Dicke model of 10 qubits with a diamagnetic term and a direct dipole coupling

N = 10 qubits with Pauli matrices X, Y, Z couple to an untruncated mode through q = a + a† and y = ΣXᵢ/√N. In units of a's quantum,
H = a†a + 0.125ΣZᵢ + 0.1q² + 0.5qy + 0.1y².
Enclose the ground energy E over all spin sectors, and ⟨q²⟩.

Bounds are rounded outwards (lower ones down, upper ones up), and product states' energies are rounded up. Gaps come from the printed numbers.

With |A|² = A†A, a†a = |a − a†|²/4 + q²/4 − 1/2, so the commuting coordinates x = (q, y) have the potential xᵀKx/4, with K = [1.4, 1; 1, 0.4]. The qubits' splitting is Δ = 0.25. If their total spin were an oscillator (Holstein–Primakoff), the squared frequencies would be the eigenvalues of diag(1, 0.25)(K + diag(0, 0.25)), so z² − 1.5625z − 0.0225 = 0 and z ≈ −0.0143, 1.58. A negative root means that ⟨X⟩ = 0 is unstable at large N, so there is no estimate. A product state with ⟨X⟩ = 0.709, and each mode in its best Gaussian state, gives E ≤ −1.135. Ritz's method on 891 permutation-symmetric states about ⟨X⟩ = 0 gives E ≤ −1.254, a gain of C ≈ 0.119.

From below, subtract |A|²/4 for one operator A on each mode and each qubit, as if the ground state were a Gaussian in x.
For a: A = (a − a†) + 1.14q + 0.79y. Its commutator leaves (1.14 − 1)/2 = 0.07.
For a qubit: A = −icY + 0.57(X − y/√10) + (0.31q + 0.31y)/√10. Its own X has the weight 0.57 + (0.31 − 0.57)/10 = 0.544, so c = 0.25/0.544 ≈ 0.45956 makes the commutator supply 0.125Z. In the sum over the group, Σ(X − y/√N)² = N − y² and its cross terms cancel, so the group costs 10(c² + 0.57²)/4 ≤ 1.341.
Let W's rows be the linear forms in x that end each A. What is left of K is
K + diag(0, 0.57²) − WᵀW = [0.0043, 0.0033; 0.0033, 0.0047].
That is positive semidefinite, with the nonzero pivots 0.0043, 0.0022, so E ≥ 0.07 − 1.341 = −1.271.

With more digits, and with parts of W left out:
restriction | lower bound | gap/C | time
no x in the mode's A (adiabatic) | −1.737 | 4.1 | 10 ms
W diagonal | −1.780 | 4.4 | 10 ms
no q in the qubits' A | −1.291 | 0.31 | 10 ms
no y in the mode's A | −1.653 | 3.4 | 10 ms
no restriction | −1.268 | 0.12 | 10 ms

Re-optimized squares give H + 0.05q² ≥ −1.168 and H − 0.05q² ≥ −1.463. Subtracting E ≤ −1.254 and dividing shows 1.72 ≤ ⟨q²⟩ ≤ 4.18 in the ground state, where a's vacuum has 1.

With one thing changed, and C taken afresh in each row:
change | product state's ⟨X⟩ | its energy | oscillator estimate | E | gap/C
mode–qubit couplings × 0.25 | 0 | −1.05839 | −1.08711 | [−1.08651, −1.08635] | 0.0057
× 0.5 | 0 | −1.05839 | −1.10446 | [−1.10415, −1.10402] | 0.0028
× 0.75 | 0 | −1.05839 | −1.14152 | [−1.14176, −1.14159] | 0.0020
× 1.5 | 0.98 | −3.0515 | unstable | [−3.0846, −3.0604] | 2.7
× 2 | 0.995 | −6.1138 | unstable | [−6.1295, −6.1163] | 5.3
each N × 4 | 0.637 | −4.978 | unstable | [−5.120, −5.083] | 0.35
each N × 20 | 0.613 | −25.502 | unstable | [−25.647, −25.602] | 0.45